Sobolev-type inequalities for a three-term power-law potential in three dimensions

(a) A particle in three dimensions has H = −∇² + V with V = 9r² + r/4 − 2/r (ħ²/2m = 1). E₀ is its lowest energy. Bound E₀ from below by integrals over the classically allowed region.
(b) As in (a), with V = 9r² + 4r − 2/r.
(c) As in (a), with V = 9r² + 9r − 2/r.

Bounds are rounded outwards (lower ones down, upper ones up), and integrals are rounded up. Gaps and percentages come from the rounded numbers as printed.

(a) The ground state has no node, so work among radial states. Here ∇²ψ = ψ″ + 2ψ′/r, with weight r².

On the line, a well −v binds with energy at most κ², where κ^(2p − 1) = Cₚ∫vᵖ, C₁ = 1/2, C₂ = 3/16 and C₃ = 5/36 (Keller's sharp form of Sobolev's inequality). In the variable ln r, H ≥ μ says that the well r²(μ − V) binds with κ ≤ 1/2. V increases, so for μ = V(R) it is enough that Cₚ∫r^(2p − 1)(μ − V)ᵖ dr over (0, R) is at most (1/2)^(2p − 1).

With r = Rs, μ − V = a(1 − s²) + b(1 − s) + k(1/s − 1), where a = 9R², b = R/4 and k = 2/R. Let Iₚ = ∫r^(2p − 1)(μ − V)ᵖ over (0, R).

I₁ = R²(a/4 + b/6 + k/2) = 9R⁴/4 + R³/24 + R. At R = 0.6, with each term rounded up, that is at most 0.2916 + 0.009 + 0.6 = 0.9006, within the allowed 1, so E₀ ≥ 9·0.6² + (1/4)·0.6 − 2/0.6 = 17/300 > 0.05.

I₂ = R⁴(a²/24 + 11ab/210 + ak/10 + b²/60 + bk/15 + k²/12) = 27R⁸/8 + 33R⁷/280 + R⁶/960 + 9R⁵/5 + R⁴/30 + R²/3. At R = 0.69, with each term rounded up, that is at most 0.1735 + 0.0088 + 0.0002 + 0.2816 + 0.0076 + 0.1587 = 0.6304, within the allowed 2/3, so E₀ ≥ 9·0.69² + (1/4)·0.69 − 2/0.69 > 1.55.

I₃ = R⁶(a³/120 + 71a²b/4620 + 11a²k/420 + ab²/105 + abk/30 + 9ak²/280 + b³/504 + 3b²k/280 + 3bk²/140 + k³/60) = 243R¹²/40 + 1917R¹¹/6160 + 3R¹⁰/560 + 684293R⁹/161280 + 3R⁸/20 + 3R⁷/2240 + 81R⁶/70 + 3R⁵/140 + 2R³/15. At R = 0.63, with each term rounded up, that is at most 0.0238 + 0.002 + 0.0001 + 0.0664 + 0.0038 + 0.0001 + 0.0724 + 0.0022 + 0.0334 = 0.2042, within the allowed 9/40, so E₀ ≥ 9·0.63² + (1/4)·0.63 − 2/0.63 = 21853/39375 > 0.55.

Upper bound. The mean energy of any trial state is at least E₀. The state ψ = e^(−a²r²/2) has ⟨rⁿ⁺²⟩/⟨rⁿ⟩ = (n + 3)/(2a²) and ⟨r⟩ = 2/(√π·a), and kinetic energy 3a²/2. So ⟨H⟩ = 3a²/2 + 27/(2a²) + 1/(2√π·a) − 4a/√π, which has a minimum near a = 1.96, and a = 2 gives E₀ ≤ 6 + 27/8 + 1/(4√π) − 8/√π = 75/8 − 31/(4√π) < 5.01.

So 1.55 ≤ E₀ ≤ 5.01, a gap of 59% of the kinetic energy (5.91). Numerically (uncertified) E₀ ≈ 4.882. On the same scale the lower bounds 0.05, 1.55 and 0.55 miss it by 82%, 56% and 73%, and the upper by 2.2%.

(b) With r = Rs, μ − V = a(1 − s²) + b(1 − s) + k(1/s − 1), where a = 9R², b = 4R and k = 2/R.

I₁ = R²(a/4 + b/6 + k/2) = 9R⁴/4 + 2R³/3 + R. At R = 0.58, with each term rounded up, that is at most 0.2547 + 0.1301 + 0.58 = 0.9648, within the allowed 1, so E₀ ≥ 9·0.58² + 4·0.58 − 2/0.58 > 1.89.

I₂ = R⁴(a²/24 + 11ab/210 + ak/10 + b²/60 + bk/15 + k²/12) = 27R⁸/8 + 66R⁷/35 + 4R⁶/15 + 9R⁵/5 + 8R⁴/15 + R²/3. At R = 0.65, with each term rounded up, that is at most 0.1076 + 0.0925 + 0.0202 + 0.2089 + 0.0953 + 0.1409 = 0.6654, within the allowed 2/3, so E₀ ≥ 9·0.65² + 4·0.65 − 2/0.65 = 17293/5200 > 3.32.

I₃ = R⁶(a³/120 + 71a²b/4620 + 11a²k/420 + ab²/105 + abk/30 + 9ak²/280 + b³/504 + 3b²k/280 + 3bk²/140 + k³/60) = 243R¹²/40 + 1917R¹¹/385 + 48R¹⁰/35 + 2753R⁹/630 + 12R⁸/5 + 12R⁷/35 + 81R⁶/70 + 12R⁵/35 + 2R³/15. At R = 0.59, with each term rounded up, that is at most 0.0109 + 0.0151 + 0.0071 + 0.0379 + 0.0353 + 0.0086 + 0.0489 + 0.0246 + 0.0274 = 0.2158, within the allowed 9/40, so E₀ ≥ 9·0.59² + 4·0.59 − 2/0.59 > 2.10.

Upper bound. The state ψ = e^(−a²r²/2) has ⟨rⁿ⁺²⟩/⟨rⁿ⟩ = (n + 3)/(2a²) and ⟨r⟩ = 2/(√π·a), and kinetic energy 3a²/2. So ⟨H⟩ = 3a²/2 + 27/(2a²) + 8/(√π·a) − 4a/√π, which has a minimum near a = 2.09, and a = 2 gives E₀ ≤ 6 + 27/8 + 4/√π − 8/√π = 75/8 − 4/√π < 7.12.

So 3.32 ≤ E₀ ≤ 7.12, a gap of 57% of the kinetic energy (6.67). Numerically (uncertified) E₀ ≈ 6.946. On the same scale the lower bounds 1.89, 3.32 and 2.10 miss it by 76%, 54% and 73%, and the upper by 2.6%.

(c) With r = Rs, μ − V = a(1 − s²) + b(1 − s) + k(1/s − 1), where a = 9R², b = 9R and k = 2/R.

I₁ = R²(a/4 + b/6 + k/2) = 9R⁴/4 + 3R³/2 + R. At R = 0.54, with each term rounded up, that is at most 0.1914 + 0.2362 + 0.54 = 0.9676, within the allowed 1, so E₀ ≥ 9·0.54² + 9·0.54 − 2/0.54 > 3.78.

I₂ = R⁴(a²/24 + 11ab/210 + ak/10 + b²/60 + bk/15 + k²/12) = 27R⁸/8 + 297R⁷/70 + 27R⁶/20 + 9R⁵/5 + 6R⁴/5 + R²/3. At R = 0.6, with each term rounded up, that is at most 0.0567 + 0.1188 + 0.063 + 0.14 + 0.1556 + 0.12 = 0.6541, within the allowed 2/3, so E₀ ≥ 9·0.6² + 9·0.6 − 2/0.6 = 398/75 > 5.30.

I₃ = R⁶(a³/120 + 71a²b/4620 + 11a²k/420 + ab²/105 + abk/30 + 9ak²/280 + b³/504 + 3b²k/280 + 3bk²/140 + k³/60) = 243R¹²/40 + 17253R¹¹/1540 + 243R¹⁰/35 + 1593R⁹/280 + 27R⁸/5 + 243R⁷/140 + 81R⁶/70 + 27R⁵/35 + 2R³/15. At R = 0.54, with each term rounded up, that is at most 0.0038 + 0.0128 + 0.0147 + 0.0223 + 0.0391 + 0.0233 + 0.0287 + 0.0355 + 0.021 = 0.2012, within the allowed 9/40, so E₀ ≥ 9·0.54² + 9·0.54 − 2/0.54 > 3.78.

Upper bound. The state ψ = e^(−a²r²/2) has ⟨rⁿ⁺²⟩/⟨rⁿ⟩ = (n + 3)/(2a²) and ⟨r⟩ = 2/(√π·a), and kinetic energy 3a²/2. So ⟨H⟩ = 3a²/2 + 27/(2a²) + 18/(√π·a) − 4a/√π, which has a minimum near a = 2.24, and a = 7/3 gives E₀ ≤ 49/6 + 243/98 + 54/(7√π) − 28/(3√π) < 9.74.

So 5.30 ≤ E₀ ≤ 9.74, a gap of 58% of the kinetic energy (7.63). Numerically (uncertified) E₀ ≈ 9.528. On the same scale the lower bounds 3.78, 5.30 and 3.78 miss it by 75%, 55% and 75%, and the upper by 2.8%.